How much frustration a ferromagnet on the square-kagome lattice with centred squares survives, J = (−1, J₂, −0.25)

Spins 1/2 sit on the infinite square-kagome lattice with centred squares. Its 2D cell has seven sites (A1 to A4, B1, B2, C), and B1(0,−1) is B1 shifted by (0,−1) cells. Each cell's 16 bonds form three symmetry classes:
class 1, J₁ = −1: A1–B1, A1–B2, A2–B1(0,−1), A2–B2(1,0), A3–B1(0,−1), A3–B2, A4–B1, A4–B2(1,0) (making a connected net)
class 2, J₂ > 0: A1–A3, A1–A4, A2–A3, A2–A4 (making squares)
class 3, J₃ = −0.25: A1–C, A2–C, A3–C, A4–C (spokes, making four-arm stars)
H = Σ J Sᵢ·Sⱼ counts each bond once, with ħ = 1. Bound J₂*, the largest J₂ at which the fully polarized state is a ground state.

Bounds are rounded outwards (lower ones down, upper ones up). Gaps come from the printed bounds.

Let p₁, p₂, p₃ average the singlet projector Π = 1/4 − S·S by class. A cell's energy exceeds the polarized state's by 8p₁ − 4J₂p₂ + p₃. Three spins obey aΠ₁₂ + bΠ₂₃ ≥ Π₁₃/(1/a + 1/b) for a, b > 0, like conductances in series. The path A1–B2–A3 spans a class-2 bond. Sharing each ferromagnetic coupling among that path's symmetry copies gives 1 to each of its two class-1 bonds. So J₂* ≥ 1/(2 × 1) = 1/2.

To test a magnon, tilt the spins by small angles proportional to u = 1, 1, −1, −1, 0, 0, 0 on A1, A2, A3, A4, B1, B2, C, changing sign with each step along the second axis. A bond's Π is then proportional to (Δu)², and by class Σ(Δu)² is 8 × 1² = 8, 4 × 2² = 16 and 4 × 1² = 4. So J₂* ≤ (8 + 0.25 × 4)/16 = 9/16 = 0.5625.

A search for compact bound states of two, three or four magnons found none that beats one magnon.

Spread the coefficients of 8p₁ − 4J₂p₂ + p₃ over a cluster to make an operator W, perhaps with added terms whose weights cancel over equivalent places. If W ≥ 0, then summing its symmetry copies shows that no state lies below the polarized one, so J₂* ≥ J₂. Here is one of 12 clusters tried with tuned weights, the best trade-off of bound and simplicity in its size range:
I, a triangle with three of its five neighbours: A1, A4, C, B1, B2, B2(1,0)
The table has the best J₂ at which a search by Newton's method certified each, to 0.001, with the number of free weights in brackets.
cluster | sites | equal weights | tuned weights | added pair terms | added four-site terms | gap relative to 0.563 | seconds
I | 6 | 0.312 | 0.562 (1) | 0.562 (2) | 0.562 (3) | 0.18% | 0.1

At J₂ = 0.56, number the sites of I from 1 to 6 and share out these weights evenly:
Π, class 1, total 8: 7.98 over 1–4, 2–4; 0.02 over 1–5, 2–6
Π, class 2, total −2.24: −2.24 over 1–2
Π, class 3, total 1: 1 over 1–3, 2–3
Interval Cholesky factorization proves W ≥ 0.0019 outside the polarized multiplet, where it vanishes, so J₂* ≥ 0.56. The table's 0.562 comes from a separate certificate at that J₂, with the weights tuned to seven decimals.

The best lower bound is the table's entry for I with tuned weights, whose certificate isn't printed. So 0.562 ≤ J₂* ≤ 0.563. The two sides are only 0.001 apart.